Handy–Bessis bounds for the well x⁴ + x

A particle on the whole line has H = p² + V, with V = x⁴ + x and ħ = 2m = 1. Bound the lowest level, E₀.

Bounds, including derived ones, are rounded outwards (lower ones down, upper ones up). Widths come from the printed numbers.

The lowest state has no node, so μₜ = ∫xᵗψ dx are the moments of a positive measure. For a test function h, (H − E)h = R with
  R = −h″ + (x⁴ + x − E)h.
At E = E₀, ∫Rψ dx = 0. Taking h = xᵗ gives
  μₜ₊₄ + μₜ₊₁ − Eμₜ − t(t − 1)μₜ₋₂ = 0
With μ₀ = 1, in terms of E, μ₁, μ₂ and μ₃,
  μ₄ = E − μ₁
  μ₅ = Eμ₁ − μ₂
  μ₆ = 2 + Eμ₂ − μ₃
  μ₇ = −E + 7μ₁ + Eμ₃

Their Hankel matrix must be positive. For instance,
  μ₂μ₄ − μ₃² = Eμ₂ − μ₁μ₂ − μ₃² ≥ 0
  μ₄μ₆ − μ₅² = 2E − 2μ₁ + E²μ₂ − Eμ₃ − E²μ₁² + Eμ₁μ₂ + μ₁μ₃ − μ₂² ≥ 0
Where that fails, some h has R > 0, which the integral above forbids at E₀. At E = 0.3,
  h = x⁴ + x³ − 6x² − 2x + 14.5
  h″ = 12x² + 6x − 12
  R = x⁸ + x⁷ − 6x⁶ − x⁵ + 15.2x⁴ − 6.3x³ − 12.2x² + 9.1x + 7.65
R is positive, with minimum 0.54 at x ≈ −0.719. As h > 0 too, the local energy E + R/h exceeds E, and E₀ > 0.3 (Barta).
At E = 1.4,
  h = x⁶ + 2x⁵ − 10x⁴ − 13x³ + 46x² + 26x − 70
  h″ = 30x⁴ + 40x³ − 120x² − 78x + 92
  R = x¹⁰ + 2x⁹ − 10x⁸ − 12x⁷ + 46.6x⁶ + 13.2x⁵ − 99x⁴ + 24.2x³ + 81.6x² − 28.4x + 6
R is positive, with minimum 3.6 at x ≈ 0.173. Here h changes sign at x ≈ −1.82 and 1.38. Kept only where h < 0, so that hR < 0, the test function is a trial state of energy below E, so E₀ < 1.4.
The table has the best bounds found as more moments are used, each with an exactly checked h. Diagonalization guides the search for E. The interval's width is relative to the first excitation energy, E₁ − E₀ ≈ 2.85.

moments up to | matrix size | E₀ | width | seconds
x⁴ | 3 | ≥ −0.5 | — | 0.01
x⁶ | 4 | ≥ −0.5 | — | 0.02
x⁸ | 5 | ≥ 0.45 | — | 0.02
x¹⁰ | 6 | [0.68, 1.25] | 0.20 | 0.02
x¹² | 7 | [0.72, 1.06] | 0.12 | 0.03
x¹⁴ | 8 | [0.890, 1.05] | 0.056 | 0.04
x¹⁶ | 9 | [0.891, 0.946] | 0.019 | 0.04
x²⁰ | 11 | [0.9281, 0.9345] | 0.0022 | 0.06
x²⁴ | 13 | [0.93030, 0.9314] | 3.9×10⁻⁴ | 0.07
x²⁸ | 15 | [0.93049, 0.930590] | 3.5×10⁻⁵ | 0.09
x³² | 17 | [0.930534, 0.9305499] | 5.6×10⁻⁶ | 0.1
x⁴⁰ | 21 | [0.93054597, 0.93054620] | 8.1×10⁻⁸ | 0.3

Any positive factor may multiply both the measure and the test function, which changes the recursion. With moments up to x¹², and factors scaled to the diagonalized state's size:

factor | E₀ | width
exp(−0.2x²) | [0.80, 0.975] | 0.061
exp(−0.6x²) | [0.919, 0.965] | 0.016
exp(−1.6x²) | [0.9267, 0.99] | 0.022

With the factor exp(−0.6x²),
  R = −h″ + 2.4xh′ + (x⁴ − 1.44x² + x + 1.2 − E)h
  μₜ₊₄ − 1.44μₜ₊₂ + μₜ₊₁ + [1.2(2t + 1) − E]μₜ − t(t − 1)μₜ₋₂ = 0
At E = 0.915,
  h = x⁸ − 3x⁷ + 2x⁶ + 23x⁵ − 64x⁴ − 5x³ + 90x² − 245x + 637
  h′ = 8x⁷ − 21x⁶ + 12x⁵ + 115x⁴ − 256x³ − 15x² + 180x − 245
  h″ = 56x⁶ − 126x⁵ + 60x⁴ + 460x³ − 768x² − 30x + 180
  R = x¹² − 3x¹¹ + 0.56x¹⁰ + 28.32x⁹ − 50.395x⁸ − 87.375x⁷ + 178.53x⁶ + 106.755x⁵ − 190.24x⁴ − 54.625x³ + 63.37x² + 9.175x + 1.545
R is positive, with minimum 1.2 at x ≈ −0.0683. Also h > 0, so E₀ > 0.915.
At E = 0.98,
  h = x⁸ + 5x⁷ − 20x⁶ − 100x⁵ + 400x⁴ − 40x³ − 417x² + 1340x − 3650
  h′ = 8x⁷ + 35x⁶ − 120x⁵ − 500x⁴ + 1600x³ − 120x² − 834x + 1340
  h″ = 56x⁶ + 210x⁵ − 600x⁴ − 2000x³ + 4800x² − 240x − 834
  R = x¹² + 5x¹¹ − 21.44x¹⁰ − 106.2x⁹ + 453.22x⁸ + 169.1x⁷ − 1441.4x⁶ + 365.6x⁵ + 1438.48x⁴ − 643.4x³ − 297.34x² + 100.8x + 31
R is positive, with minimum 1.0 at x ≈ −0.291. Here h changes sign at x ≈ −1.98 and 2.04, so E₀ < 0.98.

moments up to | E₀ with this factor | width | seconds
x⁴ | ≥ −0.3 | — | 0.01
x⁶ | [0.58, 1.7] | 0.39 | 0.02
x⁸ | [0.59, 1.06] | 0.16 | 0.02
x¹⁰ | [0.86, 1.02] | 0.056 | 0.02
x¹² | [0.919, 0.965] | 0.016 | 0.03
x¹⁴ | [0.919, 0.9336] | 0.0051 | 0.03
x¹⁶ | [0.9288, 0.9323] | 0.0012 | 0.04
x²⁰ | [0.93030, 0.93062] | 1.1×10⁻⁴ | 0.05
x²⁴ | [0.930540, 0.930563] | 8.1×10⁻⁶ | 0.08
x²⁸ | [0.9305453, 0.9305471] | 6.3×10⁻⁷ | 0.1
x³² | [0.93054591, 0.93054607] | 5.6×10⁻⁸ | 0.2

Together, these bounds put E₀ in [0.93054597, 0.93054607].

Perturbation theory about the oscillator 1.44x², whose lowest state is exp(−0.6x²), multiplies that state by 1 + h₁ + h₂ + …, with
  h₁ = (−200x + 19x² − 50x⁴)/480
  h₂ = (386000x + 684790x² + 131600x³ + 130999x⁴ + 180000x⁵ + 32900x⁶ + 22500x⁸)/4147200
Its partial sums, of the terms as rounded, compare with the best bounds on E₀ as follows.

order | energy term | sum | (sum − nearer bound)/(E₁ − E₀)
0 and 1 | 269/240 ≈ 1.121 | 1.121 | 0.067
2 | ≈ −0.330 | 0.791 | −0.049
3 | ≈ 0.465 | 1.256 | 0.11
4 | ≈ −1.374 | −0.118 | −0.37
5 | ≈ 5.327 | 5.209 | 1.5
6 | ≈ −25.368 | −20.159 | −7.4

Let E* be the lowest level for V = x⁴ + 0.5x. With test functions exp(−0.6x²) h,
  R = −h″ + 2.4xh′ + (x⁴ − 1.44x² + 0.5x + 1.2 − E)h
  μₜ₊₄ − 1.44μₜ₊₂ + 0.5μₜ₊₁ + [1.2(2t + 1) − E]μₜ − t(t − 1)μₜ₋₂ = 0
  μ₄ = −1.2 + E − 0.5μ₁ + 1.44μ₂
  μ₅ = −3.6μ₁ + Eμ₁ − 0.5μ₂ + 1.44μ₃
  μ₆ = (340 + 1800E − 900μ₁ − 4908μ₂ + 1250Eμ₂ − 625μ₃)/1250
At E = 0.98,
  h = x⁶ + 0.7x⁵ − 8x⁴ + 8x² − 14x + 74
  h′ = 6x⁵ + 3.5x⁴ − 32x³ + 16x − 14
  h″ = 30x⁴ + 14x³ − 96x² + 16
  R = x¹⁰ + 0.7x⁹ − 9.44x⁸ − 0.508x⁷ + 34.49x⁶ − 9.446x⁵ − 46.08x⁴ + 10.16x³ + 22.6x² + 0.32x + 0.28
R is positive, with minimum 0.28 at x ≈ −0.00712. Also h > 0, so E* > 0.98.
At E = 1.15,
  h = x⁴ − 0.3x² + 2x − 10
  h′ = 4x³ − 0.6x + 2
  h″ = 12x² − 0.6
  R = x⁸ − 1.74x⁶ + 2.5x⁵ + 0.082x⁴ − 3.03x³ + 1.945x² − 0.1x + 0.1
R is positive, with minimum 0.099 at x ≈ 0.0275. Here h changes sign at x ≈ −1.97 and 1.66, so E* < 1.15.
Moments up to x³² put E* in [1.02752673, 1.02752685], and E* − E₀ in [0.09698066, 0.09698088].